The mixture A₂₀B₄ in a three-dimensional trap, with Gaussian forces

20 bosons A of mass 1 and four bosons B of mass 3 move in ℝ³, each with p²/2m + ½mx² (ħ = ω = 1). A pair at distance r has V = 0.2 exp(−r²/2.25) for AA, V = 0.2 exp(−r²/2.25) for AB and V = 0.4 exp(−r²/2.25) for BB. E is the ground-state energy.

Bounds, including those on the pairs' levels, are rounded outwards (lower ones down, upper ones up). The gap and percentages come from the printed numbers.

The total mass is 20 + 12 = 32. Post's identity makes H − 3/2 a sum of pair terms ½wp² + ½kr² + V, with k = mm′/32 and w = (m + m′)²/(32mm′). Bazley's projection certifies their levels.
pair | number | k | w | √(wk) | first order | level ≥
AA | 190 | 1/32 | 1/8 | 0.06250 | 0.0938 + 0.0770 | 0.1529
AB | 80 | 3/32 | 1/6 | 0.1250 | 0.1875 + 0.0995 | 0.2774
BB | 6 | 9/32 | 1/8 | 0.1875 | 0.2813 + 0.2710 | 0.5334
So E ≥ 1.5 + 190 × 0.1529 + 80 × 0.2774 + 6 × 0.5334 = 55.9434.

The internal kinetic energy of A₂₀ and B₄ can be reshared, since any normalized mix of pᵢ − P/N, pⱼ − P′/N′ and two species' relative momentum is conjugate to r, with P and P′ their total momenta. A share s from N bosons of total mass M gives like pairs w = 4s/M, and n unlike pairs √w = Σ√(s(N − 1)²/Mn) + √((M + M′)²/32MM′n). A gives 0.55 (was 5/8) to AA and 0.45 (was 3/8) to AB; B gives 0.68 (was 5/8) to AB and 0.32 (was 3/8) to BB (0.27 s to optimize).
pair | w, rounded down | √(wk) | first order | level ≥
AA | 0.55 × 1/5 ≥ 0.11000 | 0.05863 | 0.0879 + 0.0805 | 0.1490
AB | [√(0.45 × 361/1600) + √(0.68 × 3/320) + √(1/600)]² ≥ 0.19299 | 0.1345 | 0.2018 + 0.0954 | 0.2882
BB | 0.32 × 1/3 ≥ 0.10666 | 0.1732 | 0.2598 + 0.2783 | 0.5187
Now E ≥ 1.5 + 190 × 0.1490 + 80 × 0.2882 + 6 × 0.5187 = 55.9782.

From above take exp(−½Σar²), with a = 0.018 for AA, 0.073 for AB and 0.19 for BB. A pair has ⟨r²⟩ = (3/2)R and ⟨exp(−r²/2.25)⟩ = (1 + R/2.25)^(−3/2), where R is its resistance in a network of conductances a. Modes within A have stiffness 20 × 0.018 + 4 × 0.073 = 0.652 and within B have stiffness 20 × 0.073 + 4 × 0.19 = 2.22. Energies are rounded up.
pair | R | (3/4)a(1/m + 1/m′) | (3/4)kR | ⟨V⟩ | all such pairs
AA | 2/0.652 ≈ 3.0675 | 0.02700 | 0.07190 | 0.05505 | 29.25050
AB | (19/20)/0.652 + (3/4)/2.22 + 1/5.840 ≈ 1.9661 | 0.07300 | 0.13825 | 0.07798 | 23.13840
BB | 2/2.22 ≈ 0.9009 | 0.09500 | 0.19004 | 0.24137 | 3.15846
With the centre of mass, E ≤ 57.0474.

So 55.9782 ≤ E ≤ 57.0474. The gap 1.0692 is 5.9% of the trial state's Σ|⟨V⟩| = 18.1, and resharing closed 3% of Post's. Gaussians of the unrounded widths overshoot the reshared levels by totals of 0.9206 for AA, 0.1318 for AB and 0.0090 for BB, leaving 0.0078 for the trial state's extra kinetic energy and rounding.

Changing only AB gives:
V for AB | A's share to AB | Post | reshared | upper
−0.2 exp(−r²/2.25) | 0.72 | 40.119 | 41.877 | 43.455
0.1 exp(−r²/2.25) | 0.53 | 52.543 | 52.769 | 53.848
0.4 exp(−r²/2.25) | 0.32 | 61.527 | 61.545 | 63.048